Seven impenetrable particles of unequal masses

Point particles of masses 2, 2, 1, 2, 1, 1 and 6 keep that order in a hard box of length 1. H = −Σ(1/mᵢ)∂ᵢ², and ψ vanishes at every contact, so this is a billiard in a 7-simplex. Bound its ground energy E, in units of π².

Bounds are rounded outwards (lower ones down, upper ones up). Percentages come from the printed bounds.

Equal masses m are free fermions with E = 140/m, and adding mass lowers E, so 70/3 ≤ E ≤ 140.

Let s₀, …, s₇ be the gaps. Their product φ is positive, and its local energy Hφ/φ, whose minimum is a lower bound (Barta), is 1/(s₀s₁) + 1/(s₁s₂) + 2/(s₂s₃) + 1/(s₃s₄) + 2/(s₄s₅) + 2/(s₅s₆) + 1/(3s₆s₇). Apply AM–GM with the weights (7, 4, 8, 4, 7, 7, 4)/41. The resulting monomial is least at s = (7, 11, 12, 12, 11, 14, 11, 4)/82, so π²E ≥ 8×41³/(4⁴·7²¹·8¹⁶·11³³·12²⁴·14²¹·24⁴)^(1/41), or E ≥ 51.46.

Dropping the kinetic energy of every (k + 1)-th particle turns it into a wall that may stand anywhere. A block between walls costs e/length², and by Hölder the blocks together cost at least (Σ∛e)³. Unequal blocks are triangles and tetrahedra, certified by finite elements. Their e and all cube roots are rounded down.

k | frozen particles | blocks' masses and e | cost
1 | 1, 3, 5, 7 | (2) 1/2; (2) 1/2; (1) 1 | (0.793 + 0.793 + 1)³ ≥ 17.29
1 | 2, 4, 6 | (2) 1/2; (1) 1; (1) 1; (6) 1/6 | (0.793 + 1 + 1 + 0.550)³ ≥ 37.36
2 | 1, 4, 7 | (2, 1) 3.643; (1, 1) 5 | (1.538 + 1.709)³ ≥ 34.23
2 | 2, 5 | (2) 1/2; (1, 2) 3.643; (1, 6) 2.475 | (0.793 + 1.538 + 1.352)³ ≥ 49.95
2 | 3, 6 | (2, 2) 5/2; (2, 1) 3.643; (6) 1/6 | (1.357 + 1.538 + 0.550)³ ≥ 40.88
3 | 1, 5 | (2, 1, 2) 8.892; (1, 6) 2.475 | (2.071 + 1.352)³ ≥ 40.10
3 | 2, 6 | (2) 1/2; (1, 2, 1) 11.72; (6) 1/6 | (0.793 + 2.271 + 0.550)³ ≥ 47.20
3 | 3, 7 | (2, 2) 5/2; (2, 1, 1) 11.25 | (1.357 + 2.240)³ ≥ 46.53
3 | 4 | (2, 2, 1) 9.163; (1, 1, 6) 8.718 | (2.092 + 2.058)³ ≥ 71.47

Each particle moves in k of its k + 1 rows, so E ≥ 17.29 + 37.36 ≥ 54.65, E ≥ (34.23 + 49.95 + 40.88)/2 ≥ 62.53 and E ≥ (40.10 + 47.20 + 46.53 + 71.47)/3 ≥ 68.43. From above, try Πsᵃ, with a power a for each gap.

gap | adjacent Σ1/m | a | Σ(1/m)/(2a − 1) | mean s
s₀ | 1/2 | 5/4 | 1/3 | 3.5/33 = 0.106
s₁ | 1/2 + 1/2 = 1 | 3/2 | 1/2 | 4/33 = 0.121
s₂ | 1/2 + 1 = 3/2 | 7/4 | 3/5 | 4.5/33 = 0.136
s₃ | 1 + 1/2 = 3/2 | 7/4 | 3/5 | 4.5/33 = 0.136
s₄ | 1/2 + 1 = 3/2 | 7/4 | 3/5 | 4.5/33 = 0.136
s₅ | 1 + 1 = 2 | 2 | 2/3 | 5/33 = 0.152
s₆ | 1 + 1/6 = 7/6 | 3/2 | 7/12 | 4/33 = 0.121
s₇ | 1/6 | 1 | 1/6 | 3/33 = 0.091

With Σ(2a + 1) = 33 and the fourth column's sum, Dirichlet's integral gives π²E ≤ 32×31×(81/20)/4. A polynomial factor improves on it:

degree | terms | E ≤ | excess over 71.47 | time
0 | 1 | 101.8 | 42% | 7 ms
1 | 8 | 99.35 | 39% | 7 ms
2 | 36 | 93.22 | 30% | 8 ms
3 | 120 | 90.78 | 27% | 30 ms

So 71.47 ≤ E ≤ 90.78, where the lower bound is the cost of freezing particle 4, since each row is a bound by itself. The last trial state has the mean gaps (0.097, 0.122, 0.141, 0.141, 0.142, 0.157, 0.128, 0.072).